Temple and Lehmann bounds for the field of an exponential charge in the s wave

In the continuum in three dimensions, H = −½∇² + V(r) in atomic units, with V(r) = −1/r + (1/r + 3)e^(−6r). Bound the lowest level E with ℓ = 0, using N-term polynomials in r times r e^(−0.8r) or in r² times r e^(−0.2r²) as reduced radial functions. Errors are relative to the binding energy.

Bounds are rounded outwards (lower ones down, upper ones up), and Temple's parameter ρ is rounded down. Errors and the gap come from the printed numbers.

Temple's bound, E ≥ ⟨H⟩ − σ²/(ρ − ⟨H⟩) with σ² = ⟨H²⟩ − ⟨H⟩², follows from (H − E)(H − ρ) ≥ 0. It needs a ρ above ⟨H⟩ and no higher than the rest of this sector's spectrum. Interval arithmetic shows V ≥ −1/r. That Coulomb potential, a constant plus ½[−b/r] with b = 2, adds ½[−b²/(2n + 2)²] to that constant for n nodes. It therefore has its second level at ½[−(2/4)²] ≈ −0.1250, so take ρ = −0.125. For reference, node counting gives −0.4216482 < E < −0.4216481. The tables give the N-term Ritz upper bound, that state's variance and Temple bound, and Lehmann's lower bound. Brackets give errors from the middle of the node count's interval.

For u = r e^(−0.8r), Hu/u = −0.2/r − 0.32 + e^(−6r)/r + 3e^(−6r). ⟨1/r⟩ = 4/5 = 0.8, ⟨e^(−6r)/r⟩ = 64/1805 ≈ 0.03545706 and ⟨e^(−6r)⟩ = 64/6859 ≈ 0.009330806, so ⟨H⟩ ≈ −0.416551. The square is 0.04/r² + 0.128/r + 0.1024 − 0.4e^(−6r)/r² − 1.84e^(−6r)/r − 1.92e^(−6r) + e^(−12r)/r² + 6e^(−12r)/r + 9e^(−12r), so ⟨H²⟩ ≈ 0.05120 + 0.10240 + 0.10240 − 0.10779 − 0.06524 − 0.01792 + 0.15059 + 0.06644 + 0.01465 ≈ 0.29673 and σ² ≈ 0.12322. Temple subtracts 0.12322/0.29155 ≈ 0.4226.
With u normalized and ru added, the matrices of 1, H and H² are S ≈ [[1, 1.875], [1.875, 4.6875]], H ≈ [[−0.416551, −0.77962], [−0.77962, −1.3655]] and G ≈ [[0.296734, 0.140567], [0.140567, 0.976213]]. From the unrounded entries, Ritz's equation is λ² + 0.336647λ − 0.0332855 ≈ 0. Lehmann's bound, the best Temple bound in the span, is the root below ρ of det(G − ρH − λ(H − ρS)), here λ² − 5.40738λ − 2.78855 ≈ 0.
N | Ritz | its σ² | its Temple bound | Lehmann
1 | −0.4165 (1.2%) | 0.1232 | −0.840 (99%) | −0.840 (99%)
2 | −0.4165 (1.2%) | 0.1252 | −0.847 (101%) | −0.475 (13%)
3 | −0.4190 (0.63%) | 0.07322 | −0.669 (59%) | −0.471 (12%)
4 | −0.4204 (0.30%) | 0.0389 | −0.553 (31%) | −0.437 (3.6%)
6 | −0.42138 (0.064%) | 0.00905 | −0.452 (7.2%) | −0.4257 (0.96%)
8 | −0.421598 (0.012%) | 0.00142 | −0.4264 (1.1%) | −0.42228 (0.15%)
At N = 8 (0.1 s), the Ritz state's innermost 1% of probability carries 82% of σ², and its outermost 1% carries 1%. The node count's ρ = −0.115 would take Lehmann's bound to −0.42205 (0.095%).

For u = r e^(−0.2r²), Hu/u = −1/r + 0.6 − 0.08r² + e^(−6r)/r + 3e^(−6r). ⟨1/r⟩ = 0.4√10/√π ≈ 0.713650, ⟨r²⟩ = 15/4 = 3.75, ⟨e^(−6r)/r⟩ ≈ 0.0149038 and ⟨e^(−6r)⟩ ≈ 0.00467931, so ⟨H⟩ ≈ −0.384708. The square is 1/r² − 1.2/r + 0.36 + 0.16r − 0.096r² + 0.0064r⁴ − 2e^(−6r)/r² − 4.8e^(−6r)/r + 3.6e^(−6r) − 0.16r e^(−6r) − 0.48r²e^(−6r) + e^(−12r)/r² + 6e^(−12r)/r + 9e^(−12r), so ⟨H²⟩ ≈ 0.80000000 − 0.85637958 + 0.36000000 + 0.28545986 − 0.36000000 + 0.15000000 − 0.18633223 − 0.07153814 + 0.01684551 − 0.00034634 − 0.00063004 + 0.04731662 + 0.02340245 + 0.00575670 ≈ 0.21355 and σ² ≈ 0.06555. Temple subtracts 0.06555/0.2597 ≈ 0.2524.
Adding r²u gives S ≈ [[1, 3.75], [3.75, 23.4375]], H ≈ [[−0.384708, −1.40302], [−1.40302, −3.7608]] and G ≈ [[0.213555, 0.716999], [0.716999, 3.66189]]. From the unrounded entries, Ritz's equation is λ² + 0.240505λ − 0.0556436 ≈ 0. Lehmann's is λ² + 0.0693839λ − 0.357345 ≈ 0.
N | Ritz | its σ² | its Temple bound | Lehmann
1 | −0.384 (8.9%) | 0.0656 | −0.638 (51%) | −0.638 (51%)
2 | −0.385 (8.7%) | 0.0666 | −0.642 (52%) | −0.634 (50%)
3 | −0.410 (2.8%) | 0.0414 | −0.556 (32%) | −0.522 (24%)
4 | −0.4117 (2.4%) | 0.03854 | −0.547 (30%) | −0.522 (24%)
6 | −0.4176 (0.96%) | 0.0246 | −0.502 (19%) | −0.483 (15%)
8 | −0.4196 (0.49%) | 0.0164 | −0.476 (13%) | −0.463 (9.8%)
At N = 8 (2.3 s), the Ritz state's innermost 1% of probability carries 37% of σ², and its outermost 1% carries 3%.

With ρ = −0.125, the tables give at best −0.42228 ≤ E ≤ −0.421598, a gap of 0.16%.